Thermal correlation of the spin-½ XYZ model on the star (3.12.12) lattice at T = 30

The infinite star (3.12.12) lattice has sites A to F in each cell (x,y). The bonds are A–B, A–C, A–F(0,−1), B–C, B–E(−1,0), C–D, D–E, D–F, E–F and their translates, where a bare letter means cell 0. Each site has Pauli matrices X, Y, Z, and H is the sum of XᵢXⱼ − 2 YᵢYⱼ + 4 ZᵢZⱼ over bonds. Bound ⟨Z₁Z₂⟩, where spin 1 is on A and spin 2 is on B, in any equilibrium state at temperature T = 30 that has all of H's symmetries.

Bounds are rounded outwards (lower ones down, upper ones up), unless marked "about". Gaps come from the printed numbers.

In equilibrium no local operator a can lower the free energy, which gives the energy–entropy balance ⟨a†[H,a]⟩/T ≥ ⟨a†a⟩ ln(⟨a†a⟩/⟨aa†⟩). The right side is convex, and so at least its tangent (1 + t)⟨a†a⟩ − c⟨aa†⟩ whenever c ≥ eᵗ.

Number the nearby sites 3 = C, 4 = F(0,−1), 5 = E(−1,0). Then [H, X₁] = 4iZ₁Y₂ + 8iY₁Z₂ + 4iZ₁Y₃ + 8iY₁Z₃ + 4iZ₁Y₄ + 8iY₁Z₄ and [H, Z₁] = −2iY₁X₂ − 4iX₁Y₂ − 2iY₁X₃ − 4iX₁Y₃ − 2iY₁X₄ − 4iX₁Y₄, and so on. Symmetry, with complex conjugation, reduces the averages needed below to m₁ = ⟨Z₁Z₂⟩, m₂ = ⟨X₁X₂⟩, m₃ = ⟨Y₁Y₂⟩, m₄ = ⟨Y₁Y₄⟩, m₅ = ⟨Z₁Z₄⟩, m₆ = ⟨Y₂Y₄⟩, m₇ = ⟨Z₂Z₄⟩, m₈ = ⟨X₁X₄⟩ and m₉ = ⟨X₂X₄⟩. Each inequality is scaled to whole numbers.

For a lower bound:
The positive operator (1 + Z₂Z₃)(1 + Z₁Z₃) gives 1 + 3m₁ ≥ 0.
So m₁ ≥ −1/3.

For an upper bound:
a = X₂ + X₁ − iY₁Z₂ − iZ₁Y₂ has ⟨a†a⟩ = 4 + 4m₁ + 4m₂ − 4m₃, ⟨aa†⟩ = 4 − 4m₁ + 4m₂ + 4m₃ and ⟨a†[H,a]⟩ = −48 − 112m₁ − 64m₂ + 48m₃ + 16m₄ − 32m₅ − 16m₆ − 32m₇ − 8m₈ − 8m₉, and with t = 0, c = 1 gives −6 − 44m₁ − 8m₂ + 36m₃ + 2m₄ − 4m₅ − 2m₆ − 4m₇ − m₈ − m₉ ≥ 0.
a = X₂ − X₁ + iY₁Z₂ − iZ₁Y₂ has ⟨a†a⟩ = 4 + 4m₁ − 4m₂ + 4m₃, ⟨aa†⟩ = 4 − 4m₁ − 4m₂ − 4m₃ and ⟨a†[H,a]⟩ = −16 − 80m₁ + 16m₂ + 16m₃ + 16m₄ − 32m₅ + 16m₆ − 32m₇ − 8m₈ + 8m₉, and with t = 1/4, c = 9/7 gives −41 − 1345m₁ + 41m₂ − 1009m₃ + 56m₄ − 112m₅ + 56m₆ − 112m₇ − 28m₈ + 28m₉ ≥ 0.
a = −iY₂ + X₁Z₂ − iY₁ + Z₁X₂ has ⟨a†a⟩ = 4 + 4m₁ − 4m₂ + 4m₃, ⟨aa†⟩ = 4 − 4m₁ + 4m₂ + 4m₃ and ⟨a†[H,a]⟩ = −24 − 88m₁ + 24m₂ + 8m₃ + 16m₄ − 32m₅ + 16m₆ − 32m₇ − 8m₈ + 8m₉, and with t = 1/4, c = 9/7 gives −69 − 1373m₁ + 1149m₂ + 43m₃ + 56m₄ − 112m₅ + 56m₆ − 112m₇ − 28m₈ + 28m₉ ≥ 0.
The positive operator (1 + Z₂Z₄)(1 + Z₁Z₄) gives 1 + m₁ + m₅ + m₇ ≥ 0.
The positive operator (1 + X₁X₄)(1 − Y₁Y₄) gives 1 − m₄ + m₅ + m₈ ≥ 0.
Added with weights 165, 6, 1, 1069, 356, these make 120 − 15634m₁ + 75m₂ − 71m₃ + 366m₄ − 19m₅ + 62m₆ − 375m₇ − 5m₈ + 31m₉ ≥ 0. As no m exceeds 1 in size, m₁ ≤ 562/7817, about 0.072.

Imposing this for every a on k connected sites, at 12 equally spaced t up to ±0.55, with stationarity and positive density matrices on k + 1 sites, is a semidefinite program. Gaps are relative to the size of a 14-site cluster's uncertified −0.11.
k | shapes of k sites | unknown averages | m₁ ≥ | m₁ ≤ | gap | time
1 | 1 | 6 | −1.000 | 0.803 | 1639% | 0.1 s
2 | 2 | 9 | −0.185 | −0.068 | 106% | 0.3 s
3 | 2 | 78 | −0.134 | −0.084 | 45% | 2 s

At k = 3, the range is [−0.334, 0.995] without the balance inequalities, [−0.219, −0.084] with only the negative t, [−0.134, −0.076] with only the positive t, and [−0.138, −0.084] with four t up to ±0.45. Leaving out stationarity changes neither end by as much as 0.001. At other temperatures, with the t spaced to suit, it is [−0.034, −0.029] at T = 120, [−0.068, −0.053] at T = 60, [−0.248, −0.107] at T = 15 and [−0.332, −0.100] at T = 15/2.